Slowest relaxation of a stirred mixture of 4 species

N particles react by
A + C ⇌ 2B, k = 3 forward, 1 back
A + D ⇌ B + C, k = 9 forward, 1 back
B + D ⇌ 2C, k = 3 forward, 1 back
at rates k·nn′/N, or k·n(n − 1)/N for like reactants. Bound the master equation's least nonzero decay rate Δ, over all compositions, as N → ∞.

All bounds are rounded outwards (lower ones down, upper ones up).

Write dp/dt = −Hp/N. Detailed balance holds at A:B:C:D = 1:3:3:1, so H is similar to a sum of positive terms hᵢⱼ, one for each pair of particles. It conserves n(B) + 2n(C) + 3n(D). Two particles: H = [[3,−2], [−3,2]] on AC,BB; H = [[9,−1], [−9,1]] on AD,BC; H = [[3,−2], [−3,2]] on BD,CC; and H = 0 on any other pair. So a pair term has norm 10.

Upper bounds. The fractions obey a′ = −3ac − 9ad + b² + bc, b′ = 6ac + 9ad − 2b² − bc − 3bd + c², c′ = −3ac + 9ad + b² − bc + 6bd − 2c², d′ = −9ad + bc − 3bd + c². Near an equilibrium, linear observables are eigenfunctions up to an error of order 1/√N, so each nonzero eigenvalue x of the linearized dynamics is at least Δ. Among the species present, its matrix is minus the Jacobian. For absent species it is instead minus the rate matrix of one such particle in that background, which counts as lost when a reaction leaves two of them. A search for equilibria with low x gave these examples. By composition A:B:C:D,
1:0:0:0 has [[0,0,0,0], [0,0,0,0], [0,0,3,0], [0,0,0,9]], x²(x − 3)(x − 9) = 0, so Δ ≤ 3.
0:0:0:1 has [[9,0,0,0], [0,3,0,0], [0,0,0,0], [0,0,0,0]], x²(x − 3)(x − 9) = 0, so Δ ≤ 3.
1:18:108:216 has [[2268,−144,−15,9], [−2592,828,−204,45], [−1620,−1224,453,−117], [1944,540,−234,63]]/343, x²(49x² − 516x + 1161) = 0, so Δ ≤ 3.258.
1:3:3:1 has [[18,−9,0,9], [−27,18,−9,0], [0,−9,18,−27], [9,0,−9,18]]/8, x²(2x − 9)² = 0, so Δ ≤ 9/2.
1:6:12:8 has [[36,−8,−1,3], [−48,20,−8,3], [−12,−16,19,−15], [24,4,−10,9]]/9, x²(3x² − 28x + 63) = 0, so Δ ≤ (14 − √7)/3 ≤ 3.785.

Lower bounds. H² sums products of pair terms that coincide (≥ 0), share one particle (T) or are disjoint (R ≥ 0). If T + tR ≥ κH for n particles and some fixed t, averaging over the n-subsets of N particles gives T + tR(n − 3)/(N − 3) ≥ κH(N − 2)/(n − 2). For large N the left side is at most H², so Δ ≥ κ/(n − 2). For n = 3, κ is the least generalized eigenvalue away from the zero mode. On the classes of connected states on which H acts, leaving out repeated spectra:
AAC,ABB: H = [[6,−2], [−6,2]], T = [[18,−6], [−18,6]], κ = 3
AAD,ABC,BBB: H = [[18,−1,0], [−18,4,−6], [0,−3,6]], T = [[162,−12,6], [−216,27,−30], [54,−15,24]], κ² − 13κ + 33 = 0, κ = (13 − √37)/2
ABD,ACC,BBC: H = [[12,−2,−2], [−3,8,−2], [−9,−6,4]], T = [[63,−18,−8], [−27,42,−8], [−36,−24,16]], (κ − 4)(κ − 6) = 0, κ = 4
So Δ ≥ 3.

Lower bounds on Δ as n grows. Knabe's version uses only the n-particle gap ε and the pair term's norm, and the other columns are κ/(n − 2):
n | largest matrix | gap ε of H ≥ | Knabe (ε − 10)/(n − 2) | t = 0 | t = 1 | t = 100 | seconds
3 | 3 | 8 | none | 3 | 3 | 3 | 0.04
4 | 5 | 11 | 1/2 | 3 | 3 | 3 | 0.06
5 | 6 | 14 | 4/3 | 3 | 3 | 3 | 0.1
7 | 10 | 20 | 2 | 3 | 3 | 3 | 0.2
10 | 18 | 29 | 19/8 | 3 | 3 | 3 | 0.3
15 | 36 | 44 | 34/13 | 3 | 3 | 3 | 0.7
25 | 91 | 74 | 64/23 | 3 | 3 | 3 | 7

So Δ = 3 exactly. A worst state (uncertified) at n = 25, t = 100 has mean composition 96:<1:4:≈0%, against 100:0:0:0% for the nearest tied best equilibrium above.